The anatomy of a DQG certificate for H₂PSH with its H1–P–S–H3 dihedral at 60°, (4e, 4o)

The model geometry is Cs, with these bond lengths in Å: P–S 2.13; P–H1, P–H2 1.42; S–H3 1.35. Angles: H1–P–S 97°, H3–S–P 95°. Dihedral: H1–P–S–H3 −133°. From there the two halves turn rigidly about P–S, until the dihedral H1–P–S–H3 is 60°. H is the Coulomb Hamiltonian of 4 electrons in the 4 natural orbitals of a singlet CASSCF/cc-pVDZ solution, with 15 inner orbitals kept full. This finite model is defined by its integrals in double precision, and its lower bounds say nothing about the continuum.

Orbitals (main atomic weights):
1: σ(P–S); S 3p 57%, P 3p 26%
2: σ(S–H3); S 3p 52%, H3 1s 33%
3: σ*(S–H3); H3 1s 52%, S 3p 39%
4: σ*(P–S); P 3p 45%, S 3p 32%

The determinant Φ with occupations |2200⟩ lies at −740.0158 hartree. E is H's lowest singlet eigenvalue, in millihartree (mEh) from there, and −E will be called the correlation energy. Which spin and symmetry blocks of the D, Q and G conditions carry the lower bound, and which squares hold its slack?

Energy bounds are rounded outwards (lower ones down, upper ones up). The gaps and percentages that follow come from the printed numbers, except the channels' shares in Φ and Ψ, which are rounded to add up to 100%.

⟨H⟩ is linear in the one- and two-electron density matrices (the moments), so its minimum under conditions that every state obeys is a lower bound, here certified in interval arithmetic. The minimizing moments are called the optimum. With annihilators a, occupations n = a†a and their total N, ⟨B†B⟩ ≥ 0 for any linear combination B of monomials aa (D), a†a† (Q) or a†a (G). For aaa (T1) or a†aa (T2), the three-electron terms cancel in ⟨B†B + BB†⟩ ≥ 0. T2′ is ⟨B†B + CC†⟩ ≥ 0, where C is of type a†aa and B adds single annihilators to it. The moments are spin-invariant, and obey the sum rules ⟨X(N − 4)⟩ = ⟨XS_z⟩ = 0 for X = 1 or a†a. So the 4 electrons form 3 singlet and 3 triplet pairs, as do the 4 holes. The singlet operators are P(p,q) = (a_p↑a_q↓ + a_q↑a_p↓)/√2, P(p,p) = a_p↑a_p↓ and C(p,q) = (a†_p↑a_q↑ + a†_p↓a_q↓)/√2, and the triplets are represented by R(p,q) = a_p↑a_q↑ and M(p,q) = a†_p↑a_q↓. Each condition thus splits into a singlet and a triplet channel, which are matrices with a row for each operator.

Full CI (20 singlet functions) gives a state Ψ with the leading weights |2200⟩ 0.977, |2020⟩ 0.0075, |0202⟩ 0.0053, |1102⟩ 0.0036, |1120⟩ 0.0030, |1111⟩ 0.0011 and occupations 1.980, 1.975, 0.024, 0.021. Ψ proves E ≤ −29.2545 and is numerically exact, so a lower bound's gap to that is its own slack. DQG gives E ≥ −30.082 in 0.02 s, a gap of 0.8275 mEh, or 2.8% of the correlation energy.

The multipliers found write H − L = Σ w B†B, with L the bound and w ≥ 0 in mEh, up to the sum rules and the spin average. So in Φ the squares add up to −L = 30.082 mEh. These are the largest, with the leading terms of each normalized B (all such details are uncertified).
block | terms of B that annihilate Φ | its other terms | w | ⟨B†B⟩ in Φ | product
G singlet | 0.64 C(1,4) + 0.39 C(2,3) − 0.33 C(2,4) + … | −0.12 C(1,1) + 0.12 C(2,2) + 0.08 C(4,1) + 0.06 C(3,2) − 0.04 C(4,2) + … | 698 | 0.012 | 8.38
G singlet | 0.66 C(2,3) − 0.36 C(1,2) + 0.35 C(1,3) + … | 0.16 C(1,1) − 0.16 C(2,2) + 0.07 C(3,2) + 0.04 C(3,1) + 0.03 C(4,1) + … | 880 | 0.0074 | 6.51
G triplet | 0.77 M(1,4) + 0.40 M(2,3) − 0.36 M(2,4) + … | −0.08 M(4,1) − 0.06 M(3,2) + 0.04 M(4,2) − 0.03 M(3,1) | 443 | 0.013 | 5.76
G triplet | 0.61 M(2,3) + 0.39 M(3,3) + 0.36 M(1,3) + … | −0.06 M(3,2) − 0.04 M(3,1) − 0.01 M(4,2) | 550 | 0.0055 | 3.03
That is 79% of the sum.

In Ψ they add up to the gap, and the bound would be exact if every B annihilated Ψ. These are the largest there.
block | terms of B that annihilate Φ | its other terms | w | ⟨B†B⟩ in Ψ | product
G singlet | 0.59 C(2,1) + 0.51 C(3,4) − 0.44 C(4,3) + … | 0.09 C(2,2) − 0.09 C(1,1) + … | 39.2 | 0.0042 | 0.165
G triplet | 0.61 M(2,3) + 0.39 M(3,3) + 0.36 M(1,3) + … | −0.06 M(3,2) − 0.04 M(3,1) − 0.01 M(4,2) | 550 | 0.00025 | 0.138
G singlet | 0.53 C(1,4) − 0.46 C(2,4) − 0.43 C(2,3) + … | −0.12 C(2,2) + 0.12 C(1,1) + 0.05 C(4,1) − 0.03 C(4,2) − 0.03 C(3,2) + … | 500 | 0.00023 | 0.115
G singlet | 0.66 C(2,3) − 0.36 C(1,2) + 0.35 C(1,3) + … | 0.16 C(1,1) − 0.16 C(2,2) + 0.07 C(3,2) + 0.04 C(3,1) + 0.03 C(4,1) + … | 880 | 0.00011 | 0.0968
That is 62% of the sum.

Each channel's share of those two sums, over all its squares before rounding, and the bound without it:
channel | rows | in Φ | in Ψ | E ≥ without it | factor on the gap
D singlet | 10 | 6% | 6% | −30.592 | ×1.62
D triplet | 6 | < 1% | 1% | −30.082 | ×1.00
Q singlet | 10 | 5% | 4% | −30.653 | ×1.69
Q triplet | 6 | < 1% | 1% | −30.082 | ×1.00
G singlet | 16 | 57% | 59% | −54.6 | ×30.6
G triplet | 16 | 32% | 29% | −32.26 | ×3.63

Without the G singlet, the optimum violates G, for example on orbitals 1 [σ(P–S)], 2 [σ(S–H3)], 3 [σ*(S–H3)] and 4 [σ*(P–S)]. Take B₁ = a†₃↑a₂↑, B₂ = a†₂↓a₃↓ and B₃ = a†₁↑a₄↑.
rounded mean of | Ψ | optimum
B₁†B₁ = n₂↑(1−n₃↑) = n₂↑ − n₂↑n₃↑ | 0.985 | 0.979
B₂†B₂ = (1−n₂↓)n₃↓ = n₃↓ − n₂↓n₃↓ | 0.010 | 0.021
B₃†B₃ = (1−n₁↑)n₄↑ = n₄↑ − n₁↑n₄↑ | 0.008 | 0.021
B₁†B₂ = a†₂↑a₃↑a†₂↓a₃↓ = a†₂↑a†₂↓a₃↓a₃↑ | −0.086 | −0.120
B₁†B₃ = a†₂↑a₃↑a†₁↑a₄↑ = −a†₁↑a†₂↑a₄↑a₃↑ | −0.009 | −0.144
B₂†B₃ = a†₃↓a₂↓a†₁↑a₄↑ = −a†₁↑a†₃↓a₄↑a₂↓ | 0.002 | 0.000
For B = B₁ + 3B₂ + 3B₃, the last column gives ⟨B†B⟩ = 0.979 + 9×0.021 + 9×0.021 − 6×0.120 − 6×0.144 + 18×0.000 = −0.227, against 0.613 in Ψ.

Without the G triplet, the optimum violates G, for example on orbitals 2 [σ(S–H3)] and 4 [σ*(P–S)]. Take B₁ = a†₂↑a₂↓ and B₂ = a†₄↑a₄↓.
rounded mean of | Ψ | optimum
B₁†B₁ = (1−n₂↑)n₂↓ = n₂↓ − n₂↑n₂↓ | 0.0038 | 0.0005
B₂†B₂ = (1−n₄↑)n₄↓ = n₄↓ − n₄↑n₄↓ | 0.0007 | −0.0002
B₁†B₂ = a†₂↓a₂↑a†₄↑a₄↓ = a†₂↓a†₄↑a₄↓a₂↑ | 0.0002 | 0.0012
The last column's −0.0002 for B₂ is already impossible, and the cross term makes it worse. For B = B₁ − B₂, ⟨B†B⟩ = 0.0005 − 0.0002 − 2×0.0012 = −0.0021, against 0.0041 in Ψ.

Without the Q singlet, the optimum violates Q, for example on orbitals 1 [σ(P–S)] and 4 [σ*(P–S)]. Take B₁ = a†₄↑a†₄↓ and B₂ = a†₁↑a†₁↓.
rounded mean of | Ψ | optimum
B₁†B₁ = (1−n₄↑)(1−n₄↓) = 1 − n₄↑ − n₄↓ + n₄↑n₄↓ | 0.9886 | 0.9884
B₂†B₂ = (1−n₁↑)(1−n₁↓) = 1 − n₁↑ − n₁↓ + n₁↑n₁↓ | 0.0063 | 0.0053
B₁†B₂ = a₄↓a₄↑a†₁↑a†₁↓ = a†₁↑a†₁↓a₄↓a₄↑ | −0.0728 | −0.0818
In the last column the cross term's size exceeds the Cauchy–Schwarz limit √(0.9884×0.0053) = 0.0724. For B = B₁ + 10B₂, ⟨B†B⟩ = 0.9884 + 100×0.0053 − 20×0.0818 = −0.1176, against 0.1626 in Ψ.

Without the D singlet, the optimum violates D, for example on orbitals 2 [σ(S–H3)], 3 [σ*(S–H3)] and 4 [σ*(P–S)]. Take B₁ = a₂↓a₂↑, B₂ = a₃↓a₃↑ and B₃ = a₄↓a₄↑.
rounded mean of | Ψ | optimum
B₁†B₁ = n₂↑n₂↓ | 0.9836 | 0.9855
B₂†B₂ = n₃↑n₃↓ | 0.0113 | 0.0119
B₃†B₃ = n₄↑n₄↓ | 0.0100 | 0.0107
B₁†B₂ = a†₂↑a†₂↓a₃↓a₃↑ | −0.0864 | −0.0909
B₁†B₃ = a†₂↑a†₂↓a₄↓a₄↑ | −0.0318 | −0.0411
B₂†B₃ = a†₃↑a†₃↓a₄↓a₄↑ | 0.0013 | −0.0043
For B = B₁ + 7B₂ + 5B₃, the last column gives ⟨B†B⟩ = 0.9855 + 49×0.0119 + 25×0.0107 − 14×0.0909 − 10×0.0411 − 70×0.0043 = −0.1485, against 0.3507 in Ψ.

Adding three-index channels to DQG, one at a time:
added | rows | E ≥ | gap closed | seconds
T1 doublet | 20 | −29.2813 | 97% | 0.02
T1 quartet | 4 | −30.082 | 0% | 0.02
T2′ doublet | 68 | −29.2560 | 99.8% | 0.05
T2′ quartet | 24 | −29.2813 | 97% | 0.02
all four | 116 | −29.2558 | 99.8% | 0.06